Two electrons in a double well, in one dimension

Two electrons (ħ = m = 1) move in the continuum on the whole line, in the potential v(x) = −4/cosh²(x + 1.25) − 3.5/cosh²(x − 1.25). They have the softened Coulomb repulsion w(r) = 2/√(r² + 1). E is the lowest singlet, and E′ the lowest triplet.

Bounds, including those on v, orbital energies and Onsager's cost, are rounded outwards (lower ones down, upper ones up). Gaps and the percentage recovered come from the printed numbers.

Cutting the line at ±5 with Neumann conditions can only lower E, and v ≥ −0.009 outside. With one or two electrons out there, their repulsion dropped and the rest bounded as below, the energy is at least −3.013 − 0.009 = −3.022 or −2 × 0.009 = −0.018. So a lower bound for |x| < 5 holds on the whole line, up to −3.022.

Inside the cuts, orbitals 1 to 4 have energies of at least −3.013, −2.560, −1.306, −0.560. Dropping w gives E ≥ −2 × 3.013 = −6.026.

Onsager: w is positive definite, so the two electrons with countercharges 1.1 and 0.8 at −1.25 and 1.25 have energy ≥ 0, self-terms included. In place of their repulsion, v gains 1.1w(|x + 1.25|) + 0.8w(|x − 1.25|), at a cost of ½(2 + 1.1² + 0.8²)w(0) + 0.88w(2.5) ≤ 4.504. The new levels inside the cuts give E ≥ −2 × 0.457 − 4.504 = −5.418, recovering 50% of w's effect (about 1.22).

A preliminary trial state gives E ≤ −4.81. Bazley's inequality w ≥ P[P(w + c)⁻¹P]⁻¹P − c holds for any projection P and shift c > 0. If P keeps the orbital products with energy under the cutoff −4.81 + c, all others stay at or above −4.81, and a finite matrix gives the bound. For the orbitals (1,1) alone, ⟨w⟩ ≈ 1.573 would become 1/0.56705 − 0.3 ≈ 1.464 at c = 0.3. The cutoff −4.51 keeps (1,1), (1,2) and (2,2), where 1/(w + 0.3) ≈ [[0.567, −0.114, −0.069], [−0.114, 0.767, 0.141], [−0.069, 0.141, 0.612]]. From unrounded entries and orbital energies, H becomes [[−4.4933, 0.2452, 0.1514], [0.2452, −4.4772, −0.2928], [0.1514, −0.2928, −3.7000]], which gives −4.820. The final trial state's main configurations in the first eight orbitals have these uncertified weights.
orbitals | energy | in that matrix's lowest state | in the final trial state
(1,2) | −3.013 − 2.560 = −5.573 | 0.4952 | 0.4872
(1,1) | −2 × 3.013 = −6.026 | 0.4303 | 0.4220
(2,2) | −2 × 2.560 = −5.120 | 0.0745 | 0.0712
(1,3) | −3.013 − 1.306 = −4.319 | left out | 0.0165
(2,3) | −2.560 − 1.306 = −3.866 | left out | 0.0026
(2,4) | −2.560 − 0.560 = −3.120 | left out | 0.0002
all others | – | under 0.0005 | 0.0003

Rayleigh–Ritz with walls at ±5 gives upper bounds, and gaps are relative to w's effect, 1.22.
c | cutoff | Neumann states | lower | upper | gap | time
0.3 | −4.51 | 3 | −4.820 | −4.774 | 3.8% | 40 ms
2 | −2.81 | 9 | −4.81105 | −4.81016 | 0.073% | 40 ms
5 | 0.19 | 31 | −4.810870 | −4.810809 | 0.0050% | 50 ms
10 | 5.19 | 75 | −4.810861 | −4.810845 | 0.0013% | 50 ms
At the fixed cutoff 0.19, c = 0.25 gives −4.811022, c = 2.5 gives −4.810901, c = 5 gives −4.810870 and c = 5.5 gives only the omitted states' 0.19 − 5.5 = −5.31. Altogether −4.810861 ≤ E ≤ −4.810845.

The same method encloses the other state.
state | bound without w (inside the cuts) | main orbitals and weight | lower | upper | minus E
lowest triplet | −5.573 | (1,2), 98% | −4.752175 | −4.752158 | [0.058670, 0.058703]

Other repulsions give:
w | E | E′ − E
0.2/√(r² + 1) | [−5.86960, −5.86959] | [0.38271, 0.38274]
0.5/√(r² + 1) | [−5.64729, −5.64728] | [0.28644, 0.28647]
1/√(r² + 1) | [−5.31807, −5.31805] | [0.16390, 0.16394]
3/√(r² + 1) | [−4.39040, −4.39037] | [0.02682, 0.02688]